The vertical singlet–triplet gap of isobenzofuran, by partitioning

Isobenzofuran, C₈H₆O, has the SMILES c1ccc2cocc2c1, whose order numbers its heavy atoms. It is held planar, with these (y, z) in Å and their images under y → −y: C1 (0.72, −1.87), C3 (−1.44, −0.70), C4 (−0.73, 0.54), C5 (−1.10, 1.86), O6 (0, 2.65). Hydrogens lie on the outer bisectors, with C–H = 1.09 Å. Ĥ is the Coulomb Hamiltonian of 8 of its 10 valence π electrons (54 electrons in all are frozen) in 8 orbitals: π₂² π₃² π₄² π₅² of Hartree–Fock (RHF) in 6-31G, and the 4 virtual π combinations closest to the STO-3G space. Its rounded integrals define a finite-basis problem, not the continuum one. Energies are in mEh, with totals counted from E(RHF) = −381.095 Eh. The Fock levels are π₂ −495 (16% each on C1 and C2), π₃ −389 (19% each on C3 and C9), π₄ −358 (20% each on C1 and C2), π₅ −269 (24% each on C5 and C7), π₆ 149, π₇ 270 (23% each on C1 and C2), π₈ 301 (16% each on C3 and C9) and π₉ 463 (19% each on C4 and C8). Percentages are uncertified weights of orbitals on atoms and, below, of vectors in excitations i → a of the RHF determinant (only the largest are listed). The active orbitals are then relaxed to minimize the mean energy of the two states below (CASSCF), and keep their names.

Bound G = E(triplet) − E(singlet) between the lowest states of each spin in these orbitals (labels in C₂v), from growing sets of perturbatively selected configurations. Bounds are rounded outwards. Widths are taken from the printed bounds; other table entries, intermediate steps and diagnostics use unrounded values.

As an exception, the bounds on G come from the printed bounds on the two energies. The Ritz bound U is rounded up.

Each set starts from the heaviest configuration in its spin's lowest state, as found by an untimed diagonalization. The kept configurations give a Ritz bound U, with residual r. Replacing Ĥ's block among the others by anything smaller gives a lower bound, as a small Schur complement. Two choices are a flat floor q, and a scaled diagonal U + κ(D − U), with D each configuration's mean energy. The best q and κ are found from that whole block, and proved by Cholesky factorizations. For small r, the scaled bound is usually about U − e₂/κ, where e₂ = Σr²/(D − U) is the second-order correction.

The singlet (900 ¹A₁ states) starts from RHF's occupations. Its largest second-order terms are 10.3 (π₄ π₅ → π₆ π₇), 9.55 (π₃ π₅ → π₆ π₈) and 8.96 (π₅² → π₆²). With a residual norm of 259.72 and q = 85, the flat bound is 43.61 − √(41.39² + 259.72²) ≈ −219.4.
kept | ms | U | ‖r‖ | q | flat bound | e₂ | κ | scaled bound | state that limits κ
1 | 250 | 2.3 | 260 | 85 | −219.4 | 91.7 | 0.16 | −202.6 | 23% π₄ → π₆
6 | 250 | −31.5 | 238 | 124 | −212.0 | 62.9 | 0.28 | −180.1 | 26% π₄ → π₆
20 | 220 | −65.3 | 182 | 145 | −179.0 | 30.4 | 0.33 | −144.8 | 11% π₃ π₅ → π₆²
76 | 230 | −92.7 | 106 | 216 | −142.4 | 7.72 | 0.44 | −113.4 | 12% π₃ → π₇
175 | 270 | −98.9 | 66.3 | 340 | −112.5 | 2.72 | 0.53 | −104.9 | 4.2% π₂ π₅² → π₆² π₈
406 | 480 | −101.5 | 33.0 | 389 | −104.4 | 0.610 | 0.61 | −102.7 | 6.8% π₂ π₅² → π₆² π₈
With 175 kept, the scaled bound is 2.7 under the uncertified −102.233, and the flat one 10. Plain U − e₂ is no bound: with 1 kept it gives −89.4, above that −102.233.

The triplet (1184 ³B₂ states) starts from π₅ → π₆. Left outside is a state that is 46% π₃ → π₆, too low for a useful κ. With a residual norm of 251.60 and q = 59, the flat bound is 83.34 − √(24.34² + 251.60²) ≈ −169.5.
kept | ms | U | ‖r‖ | q | flat bound | e₂ | κ | scaled bound | state that limits κ
1 | 1300 | 107.7 | 252 | 59 | −169.5 | – | – | – | 46% π₃ → π₆
6 | 1800 | 77.2 | 237 | 60 | −172.5 | – | – | – | 47% π₃ → π₆
23 | 690 | 46.5 | 208 | 74 | −159.0 | 48.2 | 0.09 | −132.1 | 44% π₃ → π₆
83 | 700 | 8.4 | 136 | 153 | −101.0 | 16.7 | 0.37 | −41.0 | 57% π₃ → π₆
229 | 600 | −6.0 | 91.6 | 443 | −29.3 | 6.11 | 0.51 | −20.4 | 1.8% π₂ π₃ π₄ π₅ → π₆² π₇ π₈
536 | 1000 | −11.7 | 53.1 | 706 | −16.3 | 1.78 | 0.63 | −15.0 | 2.7% π₃² π₄² π₅ → π₆² π₇² π₈
With 229 kept, the scaled bound is 6.5 under the uncertified −13.933, and the flat one 15. Plain U − e₂ is no bound: with 23 kept it gives −1.7, above that −13.933. Ignoring the signs outside the kept 229, as Gershgorin's discs do, would cut κ from 0.51 to −0.86.

Factorizations show that no other symmetry of either spin in this space falls below its bound. Row by row, with the better lower bound, G lies in [−171.8, 310.3], [−141.0, 257.3], [−66.8, 191.3], [51.7, 121.8], [78.5, 98.9] and [86.5, 91.0]. The last is [2.35, 2.48] eV, with a width of 5.1% of the uncertified |G| = 88.30 mEh. In this space the singlet is lower, as row 4 is the first to show.